The mixture A₂B₂C in a one-dimensional trap, with contact forces

Two bosons A of mass 2, two bosons B of mass 2 and one particle C of mass 1 move in ℝ, each with p²/2m + ½mx² (ħ = ω = 1). A pair at distance r has V = −0.25δ(r) for AA, V = 0.5δ(r) for AB, V = −0.5δ(r) for AC, V = −0.25δ(r) for BB and V = −0.75δ(r) for BC. E is the ground-state energy.

Bounds, including those on the pairs' levels, are rounded outwards (lower ones down, upper ones up). The gap and percentages come from the printed numbers.

The total mass is 4 + 4 + 1 = 9. Post's identity makes H − 1/2 a sum of pair terms ½wp² + ½kr² + V, with k = mm′/9 and w = (m + m′)²/(9mm′). For gδ(r) the lowest level is η√(wk), where 2Γ(¾ − η/2)/Γ(¼ − η/2) = −γ and γ = g/(w³k)^¼.
pair | number | k | w | √(wk) | γ | η | level ≥
AA | 1 | 4/9 | 4/9 | 0.444444 | −0.5625 | 0.102603 | 0.0456
AB | 4 | 4/9 | 4/9 | 0.4444 | 1.125 | 0.9242 | 0.4107
AC | 2 | 2/9 | 1/2 | 0.3333 | −1.22474 | −0.6270 | −0.2090
BB | 1 | 4/9 | 4/9 | 0.444444 | −0.5625 | 0.102603 | 0.0456
BC | 2 | 2/9 | 1/2 | 0.3333 | −1.8371 | −1.6208 | −0.5403
So E ≥ 0.5 + 0.0456 + 4 × 0.4107 − 2 × 0.2090 + 0.0456 − 2 × 0.5403 = 0.7354.

The internal kinetic energy of A₂ and B₂ can be reshared, since any normalized mix of pᵢ − P/N, pⱼ − P′/N′ and two species' relative momentum is conjugate to r, with P and P′ their total momenta. A share s from N bosons of total mass M gives like pairs w = 4s/M, and n unlike pairs √w = Σ√(s(N − 1)²/Mn) + √((M + M′)²/9MM′n). A gives 0.44 (was 4/9) to AA, 0.22 (was 4/9) to AB and 0.34 (was 1/9) to AC; B gives 0.13 (was 4/9) to AB, 0.35 (was 4/9) to BB and 0.52 (was 1/9) to BC (50 ms to optimize).
pair | w, rounded down | √(wk) | γ | η | level ≥
AA | 0.44 × 1 ≥ 0.44000 | 0.4422 | −0.5668 | 0.0989 | 0.0437
AB | [√(0.22 × 1/16) + √(0.13 × 1/16) + √(1/9)]² ≥ 0.29239 | 0.3605 | 1.540 | 1.0113 | 0.3645
AC | [√(0.34 × 1/8) + √(25/72)]² ≥ 0.63267 | 0.3750 | −1.0266 | −0.3740 | −0.1403
BB | 0.35 × 1 ≥ 0.35000 | 0.3944 | −0.6729 | 0.0029 | 0.0011
BC | [√(0.52 × 1/8) + √(25/72)]² ≥ 0.71268 | 0.3980 | −1.4083 | −0.8903 | −0.3544
Now E ≥ 0.5 + 0.0437 + 4 × 0.3645 − 2 × 0.1403 + 0.0011 − 2 × 0.3544 = 1.0134.

From above take exp(−½Σar²), with a = 0.64 for AA, 0.23 for AB, 0.39 for AC, 0.7 for BB and 0.58 for BC. A pair has ⟨r²⟩ = (1/2)R and ⟨δ⟩ = 1/√(πR), where R is its resistance in a network of conductances a. Modes within A have stiffness 2 × 0.64 + 2 × 0.23 + 1 × 0.39 = 2.13 and within B have stiffness 2 × 0.23 + 2 × 0.7 + 1 × 0.58 = 2.44. Energies are rounded up.
pair | R | (1/4)a(1/m + 1/m′) | (1/4)kR | ⟨V⟩ | all such pairs
AA | 2/2.13 ≈ 0.9390 | 0.1600 | 0.1044 | −0.1455 | 0.1189
AB | (1/2)/2.13 + (1/2)/2.44 + 1/1.386 ≈ 1.161 | 0.0575 | 0.1290 | 0.2619 | 1.7936
AC | (1/2)/2.13 + 1/1.293 ≈ 1.0081 | 0.1463 | 0.0561 | −0.2809 | −0.1570
BB | 2/2.44 ≈ 0.8197 | 0.1750 | 0.0911 | −0.1557 | 0.1104
BC | (1/2)/2.44 + 1/1.582 ≈ 0.8370 | 0.2175 | 0.0465 | −0.4625 | −0.3970
With the centre of mass, E ≤ 1.9689.

So 1.0134 ≤ E ≤ 1.9689. The gap 0.9555 is 34% of the trial state's Σ|⟨V⟩| = 2.84, and resharing closed 23% of Post's. Gaussians of the unrounded widths overshoot the reshared levels by totals of 0.0323 for AA, 0.3575 for AB, 0.1448 for AC, 0.0411 for BB and 0.3025 for BC, leaving 0.0773 for the trial state's extra kinetic energy and rounding. Attraction wins, as E is below the free 2.5.

Changing only AB gives:
V for AB | A's share to AB | Post | reshared | upper
−0.5δ(r) | 0.55 | −1.789 | −1.628 | −0.683
0.25δ(r) | 0.16 | 0.437 | 0.751 | 1.418
δ(r) | 0.31 | 1.075 | 1.294 | 2.929